The π–π dispersion coefficient between boroxine and divinylamine

Boroxine, B₃H₃O₃, is the planar ring O–BH–O–BH–O–BH, numbered 1 to 6 in that order. The ring atoms lie on a circle in the yz plane, with z pointing from its centre to O1 and numbers increasing from +z towards +y, and outside bonds are radial. Its bonds, and their symmetric copies, are O1–B2 = 1.37 and B–H = 1.19 Å. It is described by 6 π electrons (36 more are frozen) in 6 orbitals: π₁² π₂² π₃² of Hartree–Fock (RHF) in cc-pVDZ, and the 3 virtual π combinations closest to the STO-3G space.

Divinylamine, C₄H₇N, is the planar all-trans zigzag CH₂–CH–NH–CH–CH₂, numbered 1 to 5 in that order. Its chain bonds lie in the yz plane at ±30° to +y, with the even atoms towards +z, and all its angles are 120°. Its bonds, and their symmetric copies, are C1–C2 = 1.35, C2–N3 = 1.39, C–H = 1.09 and N–H = 1.01 Å. It is described by 6 π electrons (32 more are frozen) in 5 orbitals: π₁² π₂² π₃² of Hartree–Fock (RHF) in cc-pVDZ, and the 2 virtual π combinations closest to the STO-3G space.

Each is in the lowest totally symmetric singlet state of its Coulomb Hamiltonian, whose rounded integrals define a finite-basis problem. Let s and ω be the squared transition dipoles along an axis i and the excitation energies of boroxine, s′ and ω′ those of divinylamine along j, and X_ij = Σss′/(ω + ω′). Bound the dispersion energy −C₆/R⁶ in atomic units from moments of the two spectra. Bounds are rounded outwards. Widths are taken from the printed bounds; other table entries, intermediate steps and diagnostics use unrounded values.

As exceptions, the intervals for C₆, the geometric mean and Tang's rule come from other printed intervals. So does any percentage after “at least”, which is rounded down.

In each energy, 1/(ω + ω′) has derivatives of alternating sign. So Gauss's rule from k Lanczos steps (a₁ is the mean ω, b₁ its spread) bounds X from below, and Radau's, with one more line at the gap Δ, from above. The ground states and gaps come from untimed diagonalizations, and are then verified. Each row gives a spectrum's main excitation, its moments, and both rules as strengths at energies (π orbitals give no dipole along x):
spectrum | largest part | Δ | Σs | a₁ | b₁ | Radau, k = 1 | a₂ | Gauss, k = 2
boroxine, y/z | 38% π₂ → π₄ | 0.478 | 2.343 | 0.5043 | 0.0550 | 1.906 at 0.4780, 0.437 at 0.6192 | 1.044 | 2.320 at 0.4988, 0.024 at 1.0499
divinylamine, y | 84% π₃ → π₄ | 0.364 | 5.263 | 0.3757 | 0.0514 | 5.002 at 0.3640, 0.261 at 0.6006 | 0.7257 | 5.157 at 0.3684, 0.107 at 0.7331
divinylamine, z | 44% π₁ → π₅ | 0.380 | 1.186 | 0.5531 | 0.0927 | 0.264 at 0.3800, 0.921 at 0.6027 | 0.7352 | 1.008 at 0.5142, 0.177 at 0.7741

The gaps alone give X_zy ≤ 2.343×5.263/(0.478 + 0.364) ≈ 14.7, and the means give X_zy ≥ 2.343×5.263/(0.5043 + 0.3757) ≈ 14.0. The two-line Radau spectra give X_zy ≤ 1.906×5.002/0.8420 + 1.906×0.261/1.0786 + 0.437×5.002/0.9832 + 0.437×0.261/1.2198 ≈ 14.2, and the Gauss ones X_zy ≥ 2.320×5.157/0.8672 + 2.320×0.107/1.2319 + 0.024×5.157/1.4183 + 0.024×0.107/1.7830 ≈ 14.0. Averaged over orientations, C₆ = ⅔(2X_zy + 2X_zz).
k | Lanczos ms | X_zy | X_zz | C₆ | width/middle
1 | 0.2 | [14.013, 14.104] | [2.628, 2.659] | [22.18, 22.36] | 0.81%
2 | 0.3 | [14.0825, 14.0883] | [2.6502, 2.6517] | [22.3102, 22.3200] | 0.044%
3 | 0.3 | [14.0873, 14.0876] | [2.65125, 2.65132] | [22.3180, 22.3186] | 0.0027%

From k = 2, taking only boroxine to k = 3 closes 60% of the unrounded width, and taking only divinylamine there closes 36%.

At a fixed orientation, the pair of axes along the separation (listed first) counts four times and each transverse pair once. For example:
axes of boroxine | parallel axes of divinylamine | C₆ | k = 3
x, y, z | x, y, z | X_zy + X_zz | [16.7385, 16.7390]
x, y, z | z, x, y | X_zy | [14.0873, 14.0876]
x, y, z | y, x, z | X_zz | [2.65125, 2.65132]
z, x, y | z, x, y | X_zy + 4X_zz | [24.6923, 24.6929]
z, x, y | y, x, z | 4X_zy + X_zz | [59.0004, 59.0018]

With up to 14 steps, the like pairs' coefficients are C in [14.577, 14.578] (boroxine) and C′ in [34.661, 34.662] (divinylamine). Their geometric mean, [22.477, 22.479], is an upper bound by Cauchy–Schwarz, and is at least 0.70% too high. With the mean polarizabilities α in [6.2380, 6.2381] and α′ in [10.904, 10.905], Tang's rule 2CC′/(Cα′/α + C′α/α′) gives [22.301, 22.304], at least 0.062% too low.